The spin of six strongly repelling electrons on a seven-site cluster with nine bonds

The seven sites have one orbital each, and the nine bonds are 1–2–3–4–5, 6–7, 1–4, 2–5, 2–7 and 4–6. The Hamiltonian is H = −t Σ hᵢⱼ + U Σ nᵢ↑nᵢ↓, where hᵢⱼ = Σσ (c†ᵢσ cⱼσ + h.c.) hops along a bond. Here t = 1, so energies are in units of t.

This finite Hubbard model holds six electrons, and E(S) is its lowest energy with total spin S. Which spin does the ground state have at large U, and from which U on can that be proved?

Each U that suffices for the proof is rounded up, as are bounds marked ≤. Ratios come from the printed numbers.

The one-electron levels are −2.75153, −0.84108, −0.61803, 0 (twice), 1.61803 and 2.59261. The fully polarized state fills the lowest six, for an energy of −2.5926 at any U. There is one hole, and the product of the matrix elements −t is negative around the loop through sites 1, 2, 4, 6 and 7, so Nagaoka's sign condition fails. Let T be the hopping, P project on states with no doubly occupied site, and Q = 1 − P. At U = ∞ only PTP is left.

S | multiplets in P | in Q | lowest of T | lowest of PTP
0 | 35 | 455 | −8.4213 | −2.545354
1 | 63 | 525 | −7.8033 | −2.707046
2 | 35 | 105 | −6.9622 | −2.721764
3 | 7 | 0 | −2.5926 | −2.592615

The quintet wins at U = ∞, and since that state feels no repulsion, its energy E* ≈ −2.721764 is an upper bound at every U. For another spin, let γ be the height of PTP above E*, and κ the depth of T below E*, so that Q(H − E*)Q ≥ U − κ. With B = QTP, the Schur complement shows that this spin lies above E* once U > κ + ‖B(PTP − E*)⁻¹B†‖, and more crudely once U > κ + ‖B‖²/γ. For S = 1 the crude value is about 5.0815 + 20.35/0.014718. Keeping all of QHQ gives the exact U at which the spin passes E*. Each value is rounded up and verified (0.2 s in all), and covers every larger U. S = 3 has no states in Q, and stays above E*.

S | κ | γ | ‖B‖² | U that suffices: crude | with the resolvent | with all of QHQ
0 | 5.6995 | 0.176410 | 21.37 | 127 | 56.7 | 50
1 | 5.0815 | 0.014718 | 20.35 | 1388 | 357 | 350

So the ground state is a quintet for every U ≥ 350. The crude test asks for 4.0 times that, and the resolvent for 1.02 times. The quintet's own energy is lower at finite U, and an upper bound found at one U holds for all smaller U. Using it in place of E* extends the proof a step at a time.

from U | E(2) ≤ | first other spin to reach it | proved down to U
350 | −2.7419 | 1 | 148
148 | −2.7701 | 1 | 82
82 | −2.8106 | 1 | 50.1
50.1 | −2.8711 | 1 | 33.2
33.2 | −2.9551 | 1 | 26.5
26.5 | −3.0218 | 1 | 22.8
22.8 | −3.0775 | 1 | 20.5
20.5 | −3.1235 | 1 | 18.8

Together these prove S = 2 for all U ≥ 18.8, where we stop. Uncertified values of E(S) − E*, for the spins that depend on U, are:

U | S = 0 | S = 1 | S = 2
10 | −0.801 | −0.896 | −0.912
20 | −0.268 | −0.367 | −0.413
50 | 0.0003 | −0.089 | −0.150
100 | 0.089 | −0.037 | −0.072
200 | 0.133 | −0.011 | −0.036
500 | 0.159 | 0.004 | −0.014
1000 | 0.168 | 0.010 | −0.007

Other electron numbers N < 7 go the same way.

N | E* | other S | κ | γ | ‖B‖² | U with the resolvent | with all of QHQ
2 | −4.5608 (S = 0) | 1 | −0.9682 | 0.9682 | 0.00 | 0 | 0
3 | −4.9849 (S = 1/2) | 3/2 | −0.7743 | 0.7743 | 0.00 | 0 | 0
4 | −4.5839 (S = 1) | 0 | 2.6013 | 0.0650 | 19.04 | 86.4 | 80.9
4 | the same | 2 | −0.3733 | 0.3733 | 0.00 | 0 | 0
5 | −4.2263 (S = 3/2) | 1/2 | 3.5770 | 0.1450 | 19.52 | 57.5 | 51.8
5 | the same | 5/2 | −0.0157 | 0.0157 | 0.00 | 0 | 0